Casimir bounds for Fe₁₁ as a polyhedron of 10 triangles and 4 quadrilaterals

All 11 sites are Fe³⁺ (s = 5/2). H = Σ J Sᵢ·Sⱼ over 23 bonds (model values, cm⁻¹):
J = 40 on the path 1–2–…–11, 1–4, 1–10, 2–4, 2–11, 3–6, 5–7, 5–8, 5–9, 5–10, 6–11, 7–11, 8–11, 9–11
Bound E₀, the lowest of its 3.6×10⁸ energies, by splitting H into solvable pieces.

Bounds, including those in the coupled state's steps, are rounded outwards (lower ones down, upper ones up). Gaps, the slack and its shares come from the printed numbers.

If H is a sum of pieces, E₀ is at least the sum of their lowest eigenvalues. S(A) sums the spins on the sites A, so S(A)² = Σ s(s+1) + 2Σ Sᵢ·Sⱼ. Two such spins of sizes a and b, coupled to c (written a ⊗ b → c), have S(A)·S(B) = [c(c+1) − a(a+1) − b(b+1)]/2. Images are under the 4 symmetries generated by (1 3)(6 10)(7 9) and (2 4)(5 11).

Minimizing each bond, E₀ ≥ −23×40×(5/2)×(5/2 + 1) = −8050. That would need S₅·S(4,6…10) = −6×8.75 = −52.5, below its minimum −40.

A star is a site with some of its neighbours. A linear program shares the couplings among stars:
  20 S₅·S(4,6…10) ≥ −20×(5/2)×(15 + 1) = −800; likewise S₁₁·S(2,6…10)
  20 S₂·S(1,3,4,11) ≥ −20×(5/2)×(10 + 1) = −550; likewise S₄·S(1,2,3,5)
  20 S₆·S(3,5,7,11) ≥ −20×(5/2)×(10 + 1) = −550; likewise S₁₀·S(1,5,9,11)
  20 S₇·S(5,6,8,11) ≥ −20×(5/2)×(10 + 1) = −550; likewise S₉·S(5,8,10,11)
  20 S₈·S(5,7,9,11) ≥ −20×(5/2)×(10 + 1) = −550
  20 S₁·S(2,4,10) ≥ −20×(5/2)×(15/2 + 1) = −425; likewise S₃·S(2,4,6)
Pairs in several pieces get their full J: 2×20 = 40 on 1–2, 1–10, 2–4, 2–11, 5–6, 5–7, 5–8, 6–7, 7–8 (and pairs equivalent by symmetry). So E₀ ≥ −2×800 − 2×550 − 2×550 − 2×550 − 550 − 2×425 = −6300. No weights do better: ⟨Sᵢ·Sⱼ⟩ = −6.25 on 1–2, 1–4, 2–3, 2–11, 3–4, 4–5, 5–6, 5–10, 6–7, 6–11, 9–10, 10–11; −8.75 on 1–10, 2–4, 3–6; −7.1875 on 5–7, 5–9, 7–11, 9–11; −6.875 on 5–8, 7–8, 8–9, 8–11 obeys all such inequalities at this energy. But it makes S(1,2,4)² = 26.25 + 2×(−2×6.25 − 8.75) = −16.25, below its minimum 0.75.

Adding triangles:
  20 S₁·S(2,10) ≥ −20×(5/2)×(5 + 1) = −300; likewise S₁·S(4,10), S₃·S(2,6) and S₃·S(4,6)
  10 S(1,2,4)² ≥ 10×(1/2)×(3/2) = 7.5; likewise S(2,3,4)²
  20 S₅·S(4,6) ≥ −20×(5/2)×(5 + 1) = −300; likewise S₅·S(4,10), S₁₁·S(2,6) and S₁₁·S(2,10)
  10 S(5,6,7)² ≥ 10×(1/2)×(3/2) = 7.5; likewise S(5,9,10)², S(6,7,11)² and S(9,10,11)²
  10 S(5,7,8)² ≥ 10×(1/2)×(3/2) = 7.5; likewise S(5,8,9)², S(7,8,11)² and S(8,9,11)²
Pairs in several pieces get their full J: 2×20 = 40 on 1–2, 1–10, 2–4, 2–11, 5–6, 5–7, 5–8, 6–7, 7–8 (and pairs equivalent by symmetry). Subtract the squares' s(s+1) terms, 300×8.75 = 2625. So E₀ ≥ −4×300 + 2×7.5 − 4×300 + 4×7.5 + 4×7.5 − 2625 = −4950. Bicliques such as S(5,11)·S(6…10) gain nothing.

Any state's mean energy bounds E₀ from above. A collinear state with 2, 4, 6, 8, 10 down frustrates 2–4, 5–7, 5–9, 7–11, 9–11 and gives −18×250 + 5×250 = −3250. In a coupled state Sᵢ acts as gᵢS(A) (projection theorem), with g = 1 at first. Joining A to B adds the energy K times the product S(A)·S(B), where K = Σ J gᵢgⱼ over the bonds between them:
  Align S(1,3,11) to 15/2: g = 1/3.
  Align S(6,8,10) to 15/2: g = 1/3.
  Align S(7,9) to 5: g = 1/2.
  S(6,8,10) with S(7,9), 15/2 ⊗ 5 → 15/2: product (63.75 − 63.75 − 30)/2 = −15, K = 4×40×(1/3)×(1/2) = 80/3, energy −400; g scales by (63.75 − 15)/63.75 = 13/17 and 4/17.
  S₄ with S(6…10), 5/2 ⊗ 15/2 → 10: product (110 − 8.75 − 63.75)/2 = 18.75, K = 0, energy 0; g scales by (8.75 + 18.75)/110 = 1/4 and 3/4.
  S(4,6…10) with S₅, 10 ⊗ 5/2 → 15/2: product (63.75 − 110 − 8.75)/2 = −27.5, K = 40×(1/4) + 3×40×(13/68) + 2×40×(3/34) = 40, energy −1100; g scales by (110 − 27.5)/63.75 = 22/17 and −5/17.
  S₂ with S(4…10), 5/2 ⊗ 15/2 → 10: product (110 − 8.75 − 63.75)/2 = 18.75, K = 40×(11/34) = 220/17, energy 4125/17; g scales by (8.75 + 18.75)/110 = 1/4 and 3/4.
  S(1,3,11) with S(2,4…10), 15/2 ⊗ 10 → 5/2: product (8.75 − 63.75 − 110)/2 = −82.5, K = 3×40×(1/4)×(1/3) + 2×40×(33/136)×(1/3) + 5×40×(429/2312)×(1/3) + 2×40×(99/1156)×(1/3) = 8995/289, energy < −2567.77.
So E₀ ≤ −400 − 1100 + 4125/17 − 2567.77 < −3825.1, with S = 5/2.

method | certified E₀ | relative gap to −4033.7
23 bonds | ≥ −8050.0 | 99.6%
+ 199 stars | ≥ −6300.0 | 56%
+ 10 triangles | ≥ −4950.0 | 23%
+ 40 bicliques | ≥ −4950.0 | 23%
+ mixtures of S(A)², S(B)², S(A)·S(B) on pairs, ≤ 6 connected sites, stars or bicliques (0.3 s) | ≥ −4250.9 | 5.4%
SDP, ⟨O†O⟩ ≥ 0 for O linear in the spins (24 moments, <0.1 s) | ≥ −5036.5 | 25%
SDP, O quadratic (520 moments, 0.5 s) | ≥ −4055.8 | 0.55%
collinear | ≤ −3250.0 | 19%
coupled | ≤ −3825.1 | 5.2%
matrix-product state (80 multiplets kept, S = 5/2, 6 s) | ≤ −4033.7 | 0

Uncertified ⟨Sᵢ·Sⱼ⟩, averaged over images, in the matrix-product state (coupled state in brackets): −6.92 (−6.77) on 1–2, −6.82 (−5.10) on 1–10, 6.06 (6.07) on 2–4, −6.68 (−6.88) on 2–11, −6.01 (−5.18) on 5–6, −2.39 (−2.39) on 5–7, −3.18 (−5.18) on 5–8, −1.12 (−2.50) on 6–7, −5.01 (−2.50) on 7–8. The last split's slack, −4033.7 + 4950 = 916.3, divides among its pieces by how far their means in that state (from unrounded correlations) exceed their minima:
piece | mean | minimum | share with images
10 S(5,6,7)² | 72 | 7.5 | 28%
10 S(1,2,4)² | 107 | 7.5 | 22%
20 S₅·S(4,6) | −254 | −300 | 20%
10 S(5,7,8)² | 51 | 7.5 | 19%
20 S₁·S(2,10) | −275 | −300 | 11%